Quantum free energy of scalar vibrations on the simple cubic lattice with second neighbours at T = 1/8

The infinite simple cubic lattice with second neighbours has a site at each integer (r₁,r₂,r₃). Bonds join sites that differ by (1,0,0), (0,1,0), (0,0,1), (1,−1,0), (1,1,0), (1,0,−1), (1,0,1), (0,1,−1) or (0,1,1). Each site has one displacement u, with mass 1. Bonds have energy ½κ(u − u′)², with κ = 1 on every bond. With ħ and Boltzmann's constant 1, bound W, the excess of the quantum over the classical free energy per mode.

Bounds are rounded outwards (lower ones down, upper ones up), and the gaps between them come from the printed numbers.

W is the mean of g = T ln(sinh y/y), y = 4√x, over the eigenvalues x = ω² of D, the matrix of force constants. As a sum of T ln(1 + x/ν²) over Matsubara frequencies ν, g(x) has derivatives of alternating sign. The largest absolute row sum of D is 36, so x ≤ 36.

Summing the squares in a row of Dᵏ gives the diagonal of D²ᵏ.
D²: 18² + 18×1² = 342; D⁴: 342² + 12×30² + 6×28² + 8×6² + 6×5² + 48×2² + 12×1² = 133110; D⁶: 6684² + 12×741² + 6×651² + 8×264² + 6×222² + 24×75² + 24×66² + 12×36² + 24×15² + 6×13² + 24×12² + 32×6² + 72×3² + 12×1² = 54927684.

For k = 0, 1, …, the moments mₖ = ⟨xᵏ⟩ begin 1, 18, 342, 6684, 133110, 2688588, 54927684, 1133023896. The means of (36 − x)xᵏ begin 18, 306, 5628, 107514, 2103372, 41861484.

A Gauss, Radau or Lobatto rule replaces the spectrum by a few weighted nodes with the same moments up to order K, fixing none, one or both ends of x's range as nodes. The others are the roots of a polynomial that is orthogonal under the weight which vanishes at those ends. The rule integrates a Hermite interpolant of g, whose remainder has one sign, so rules with a node at 0 give lower bounds and the others upper bounds.
K = 1: Lobatto gives (1/2) g(0) + (1/2) g(36), so W ≥ 1.258.
   Gauss gives g(18), so W ≤ 1.681.
K = 2: Radau gives (1/19) g(0) + (18/19) g(19), so W ≥ 1.644.
   Radau gives (18/19) g(17) + (1/19) g(36) ≈ 1.5390 + 0.1324, so W ≤ 1.672.
K = 3: Lobatto gives (71/1876) g(0) + 0.944893 g(938/51) + (31/1796) g(36) ≈ 0 + 1.608565 + 0.043429, so W ≥ 1.651.
   Gauss, from the roots of 3x² − 88x + 558, gives 0.1911 g((44 − √262)/3) + 0.8089 g((44 + √262)/3) ≈ 0.215 + 1.450, so W ≤ 1.665.
K = 4: Radau, from the roots of 93x² − 3057x + 23549, gives 0.01397 g(0) + 0.27487 g(12.323) + 0.71116 g(20.548) ≈ 0 + 0.36786 + 1.29263, so W ≥ 1.6604.
   Radau, from the roots of 213x² − 5919x + 34025, gives 0.149126 g(8.12274) + 0.847482 g(19.6660) + 0.003392 g(36) ≈ 0.15422 + 1.50107 + 0.00853, so W ≤ 1.6639.
K = 5: Lobatto, from the roots of 6805x² − 214128x + 1547319, gives 0.01126 g(0) + 0.224077 g(11.2441) + 0.763572 g(20.2222) + 0.001093 g(36) ≈ 0 + 0.283556 + 1.374889 + 0.002750, so W ≥ 1.6611.
   Gauss, from the roots of 329x³ − 13626x² + 165777x − 522930, gives 0.0578083 g(4.8835) + 0.38249 g(15.404) + 0.559706 g(21.128) ≈ 0.0431 + 0.5858 + 1.0342, so W ≤ 1.6631.
K = 6: Radau, from the roots of 87155x³ − 3978081x² + 56026554x − 231821673, gives 0.005622 g(0) + 0.08824 g(7.378) + 0.4505373 g(16.77606) + 0.455603 g(21.4896) ≈ 0 + 0.08588 + 0.72615 + 0.85024, so W ≥ 1.66227.
   Radau, from the roots of 522595x³ − 20800179x² + 239876922x − 695844975, gives 0.048583 g(4.3835) + 0.326868 g(14.5694) + 0.6243058 g(20.84879) + 0.0002429 g(36) ≈ 0.033743 + 0.484134 + 1.144516 + 0.000611, so W ≤ 1.66301.

Gaps are relative to the last row's midpoint, W ≈ 1.66, and some odd K are skipped.
K | W ≥ | W ≤ | gap/W
6 | 1.66227 | 1.66301 | 0.045%
7 | 1.66240 | 1.66287 | 0.028%
8 | 1.66263 | 1.66285 | 0.013%
10 | 1.662722 | 1.662795 | 0.0044%
12 | 1.662751 | 1.662779 | 0.0017%
14 | 1.662761 | 1.662773 | 0.00072%
16 | 1.6627655 | 1.6627702 | 0.00028%
These rules and 16 exact moments took 0.1 s. The Wigner–Kirkwood series begins 6 − 304/5 + 1140736/945 − 1009664/35 ≈ −27695, with growing terms. At K = 8, knowing only x ≤ 72 gives W ≤ 1.66286, and having no ceiling W ≤ 1.66287, which multiply the gap by 1.0 and 1.1.

The derivatives of √x and ln x alternate too, so the K = 16 rules put the zero-point energy per mode at 2.100249 ≤ ⟨ω⟩/2 ≤ 2.100325. For the classical free energy T⟨ln(ω/T)⟩ they give only the upper bound 0.4376, since the lower rule has a node at ω = 0.